A sum of squares for two coupled anharmonic coordinates

(a) A particle in two dimensions has H = −∇² + V with V = x²y² + y⁴/4 + x² + y²/2 (ħ²/2m = 1). E₀ is its lowest energy. Enclose E₀ between a sum of squares and a Gaussian.
(b) As in (a), with V = x²y² + y⁴/4 + x² + 2y².
(c) As in (a), with V = x²y² + y⁴/4 + x² + 9y².

Bounds are rounded outwards (lower ones down, upper ones up). Gaps and percentages come from the rounded numbers as printed.

(a) For any real vector field W, H = ΣAᵢ†Aᵢ + U with Aᵢ = ∂ᵢ + Wᵢ and U = V + div W − |W|². So E₀ ≥ min U.

W = (x, y) has div W = 2 and |W|² = x² + y², so
  U = x²y² + y⁴/4 − y²/2 + 2
    = (1/4)(y² − 1)² + x²y² + 7/4
and E₀ ≥ 7/4 = 1.75.

W = (x, 4y/5) has div W = 9/5 and |W|² = x² + 16y²/25, so
  U = x²y² + y⁴/4 − 7y²/50 + 9/5
    = (1/4)(y² − 7/25)² + x²y² + 4451/2500
and E₀ ≥ 4451/2500 > 1.78.

Upper bound. Let ψ² be Gaussian with variances (α, β) and mean 0, so that its kinetic energy is 1/(4α) + 1/(4β). Here ⟨V⟩ = αβ + 3β²/4 + α + β/2. With α = 2/5 and β = 2/5, E₀ ≤ (5/8 + 5/8) + (4/25 + 3/25 + 2/5 + 1/5) = 213/100 = 2.13.

So 1.78 ≤ E₀ ≤ 2.13, a gap of 17% of the zero-point energy. Numerically (uncertified) E₀ ≈ 2.115. On the same scale the lower bounds 1.75 and 1.78 miss it by 17% and 16%, and the upper by 0.71%.

(b) W = (x, y) has div W = 2 and |W|² = x² + y², so
  U = x²y² + y⁴/4 + y² + 2
and E₀ ≥ 2.

W = (x, 3y/2) has div W = 5/2 and |W|² = x² + 9y²/4, so
  U = x²y² + y⁴/4 − y²/4 + 5/2
    = (1/4)(y² − 1/2)² + x²y² + 39/16
and E₀ ≥ 39/16 > 2.437.

Upper bound. Here ⟨V⟩ = αβ + 3β²/4 + α + 2β. With α = 2/5 and β = 3/10, E₀ ≤ (5/8 + 5/6) + (3/25 + 27/400 + 2/5 + 3/5) = 127/48 < 2.646.

So 2.437 ≤ E₀ ≤ 2.646, a gap of 7.9% of the zero-point energy. Numerically (uncertified) E₀ ≈ 2.6349. On the same scale the lower bounds 2.000 and 2.437 miss it by 24% and 7.5%, and the upper by 0.42%.

(c) W = (x, y) has div W = 2 and |W|² = x² + y², so
  U = x²y² + y⁴/4 + 8y² + 2
and E₀ ≥ 2.

W = (x, 3y) has div W = 4 and |W|² = x² + 9y², so
  U = x²y² + y⁴/4 + 4
and E₀ ≥ 4.

Upper bound. Here ⟨V⟩ = αβ + 3β²/4 + α + 9β. With α = 1/2 and β = 1/6, E₀ ≤ (1/2 + 3/2) + (1/12 + 1/48 + 1/2 + 3/2) = 197/48 < 4.105.

So 4.000 ≤ E₀ ≤ 4.105, a gap of 2.6% of the zero-point energy. Numerically (uncertified) E₀ ≈ 4.0974. On the same scale the lower bounds 2.000 and 4.000 miss it by 51% and 2.4%, and the upper by 0.19%.